Confining the equilibrium size of ³T₂ in two electrons on four charges 3/4 (regular tetrahedron)

Two electrons move in the continuum around fixed point charges: X(1), X(2), X(3) and X(4) form a regular tetrahedron of edge R. In atomic units Ĥ = h₁ + h₂ + 1/r₁₂ + C/R, with h = −∇²/2 − (3/4)/r_X(1) − (3/4)/r_X(2) − (3/4)/r_X(3) − (3/4)/r_X(4). Here C/R is the centres' exact repulsion, so C is 6·(9/16)/1 = 3.375. The point group is Td, with X(1) at (0.35, 0.35, 0.35)R, X(2) at (−0.35, −0.35, 0.35)R, X(3) at (0.35, −0.35, −0.35)R and X(4) at (−0.35, 0.35, −0.35)R. E(R) is the lowest level in ³T₂ (transforming like z). Where is its minimum, with the shape held fixed?

Bounds are rounded outwards (lower ones down, upper ones up), and each chord's constant term comes from its rounded slope. Gaps and percentages come from the printed numbers, and the gaps are rounded up.

At each size, h is replaced by certified lower bounds on its levels, and 1/r₁₂ by the smaller (Q r₁₂ Q)⁻¹ on a set Q of orbital pairs. That is Bazley's lower bound on E, and it also gives a ρ below the next level. A normalized ψ of K correlated Gaussians gives the upper bound λ, with residual r = (Ĥ − λ)ψ. For a shift c that makes Ĥ + c positive, (Ĥ − E)(Ĥ − ρ)/(Ĥ + c) ≥ 0. This weighted form of Temple's inequality puts E within the gap μ(ρ + c)/(ρ − λ) of λ, for a certified μ ≥ ⟨r|(Ĥ + c)⁻¹|r⟩, rounded up far enough to cover the rounding of λ. An uncertified scan with a small basis locates the well and guides the choice of sizes. At R = 3.85, where ρ = −0.382 and c = 1.974:

K | λ | weighted gap
8 | −0.6473 | 0.00247·1.592/0.2653 ≤ 0.0149
16 | −0.64838 | 0.000535·1.592/0.26638 ≤ 0.00320
32 | −0.648569 | 7.42×10⁻⁵·1.592/0.266569 ≤ 0.000444
64 | −0.6485949 | 9.87×10⁻⁶·1.592/0.2665949 ≤ 0.0000590
128 | −0.64859813 | 1.48×10⁻⁶·1.592/0.26659813 ≤ 0.00000884

The well's lowest upper bound is U = −0.64859813, at R = 3.85. Other sizes, each with its own c, can do with fewer Gaussians where they lie well above that:

R | Bazley | ρ | K | λ | weighted gap | best lower bound L | seconds
1.9 | −0.4678 | −0.126 | 8 | −0.4613 | 0.00466·2.798/0.3353 ≤ 0.0389 | −0.4678 | 13
3.1 | −0.6389 | −0.344 | 32 | −0.636333 | 7.59×10⁻⁵·1.738/0.292333 ≤ 0.000452 | −0.636785 | 17
3.6 | −0.6496 | −0.373 | 64 | −0.6475391 | 1.21×10⁻⁵·1.62/0.2745391 ≤ 0.0000714 | −0.6476105 | 28
3.77 | −0.6506 | −0.380 | 128 | −0.64849498 | 1.51×10⁻⁶·1.595/0.26849498 ≤ 0.00000898 | −0.64850396 | 68
3.82 | −0.6505 | −0.381 | 128 | −0.64858269 | 1.45×10⁻⁶·1.586/0.26758269 ≤ 0.00000860 | −0.64859129 | 63
3.85 | −0.6505 | −0.382 | 128 | −0.64859813 | 1.48×10⁻⁶·1.592/0.26659813 ≤ 0.00000884 | −0.64860697 | 69
3.885 | −0.6505 | −0.384 | 128 | −0.64858281 | 1.49×10⁻⁶·1.578/0.26458281 ≤ 0.00000889 | −0.64859170 | 69
3.94 | −0.6503 | −0.385 | 128 | −0.64849016 | 1.64×10⁻⁶·1.589/0.26349016 ≤ 0.00000990 | −0.64850006 | 64
4.12 | −0.6513 | −0.389 | 64 | −0.6476692 | 9.93×10⁻⁶·1.562/0.2586692 ≤ 0.0000600 | −0.6477292 | 28
4.7 | −0.6442 | −0.398 | 32 | −0.641363 | 6.20×10⁻⁵·1.554/0.243363 ≤ 0.000396 | −0.641759 | 19
6.5 | −0.6146 | −0.399 | 8 | −0.61208 | 0.00117·1.652/0.21308 ≤ 0.00908 | −0.6146 | 12
11 | −0.5782 | −0.410 | 8 | −0.57702 | 0.000595·1.854/0.16702 ≤ 0.00661 | −0.5782 | 8.7
20 | −0.5695 | −0.423 | 8 | −0.56872 | 0.000379·1.979/0.14572 ≤ 0.00515 | −0.5695 | 24

Scaling lengths by R turns R²Ĥ into a kinetic energy plus R times a fixed potential, so R²E is concave and lies above its chords. Between sizes a and b, R²(E − U) is therefore at least its own chord less |U|(R − a)(b − R). Give each size with L > U the reach w = R√((L − U)/|U|), rounded down. By Cauchy–Schwarz, E stays above U between two sizes whose reaches add up to more than the step between them:

R | L − U | w | w + next w, against the step
1.9 | 0.18079813 | 1 | 1.418 > 1.2
3.1 | 0.01181313 | 0.418 | 0.558 > 0.5
3.6 | 0.00098763 | 0.14 | 0.1854 > 0.17
3.77 | 0.00009417 | 0.0454 | 0.0578 > 0.05
3.82 | 0.00000684 | 0.0124 | —
3.85 | −0.00000884 | no reach | —
3.885 | 0.00000643 | 0.0122 | 0.0606 > 0.055
3.94 | 0.00009807 | 0.0484 | 0.1984 > 0.18
4.12 | 0.00086893 | 0.15 | 0.632 > 0.58
4.7 | 0.00683913 | 0.482 | 1.962 > 1.8
6.5 | 0.03399813 | 1.48 | 5.1 > 4.5
11 | 0.07039813 | 3.62 | 10.6 > 9
20 | 0.07909813 | 6.98 | —

For small R, uniting the centres and dropping the electrons' repulsion (1s 2s, charge 3) gives E ≥ −5.625 + 3.375/R, which is at least 0.00 up to R = 0.6. Its reach there is 0.6, and 1.6 > 1.3 joins it to R = 1.9. Over R ≤ 20, then, E is lowest between R = 3.82 and 3.885 (±0.84%), which proves a local minimum. The chords there, rounded down to R²E ≥ 9.56842654 − 4.98244243R and 9.67602453 − 5.01038996R, keep E above −0.6486107 and −0.6486137, so that minimum is in [−0.6486137, −0.64859813]. Reaching R = 20 from there costs at least 0.07909813. The minimum is between 0.08609813 and 0.0861137 below separated centres with one 1s electron on a charge 3/4 and one 1s electron on another charge 3/4 (−9/32 − 9/32 = −0.5625), a depth known to ±0.0090%. Other ways of breaking up, or of changing shape, may lie lower. Bazley's bounds alone first exceed U at R = 3.1 and 4.7, going outwards.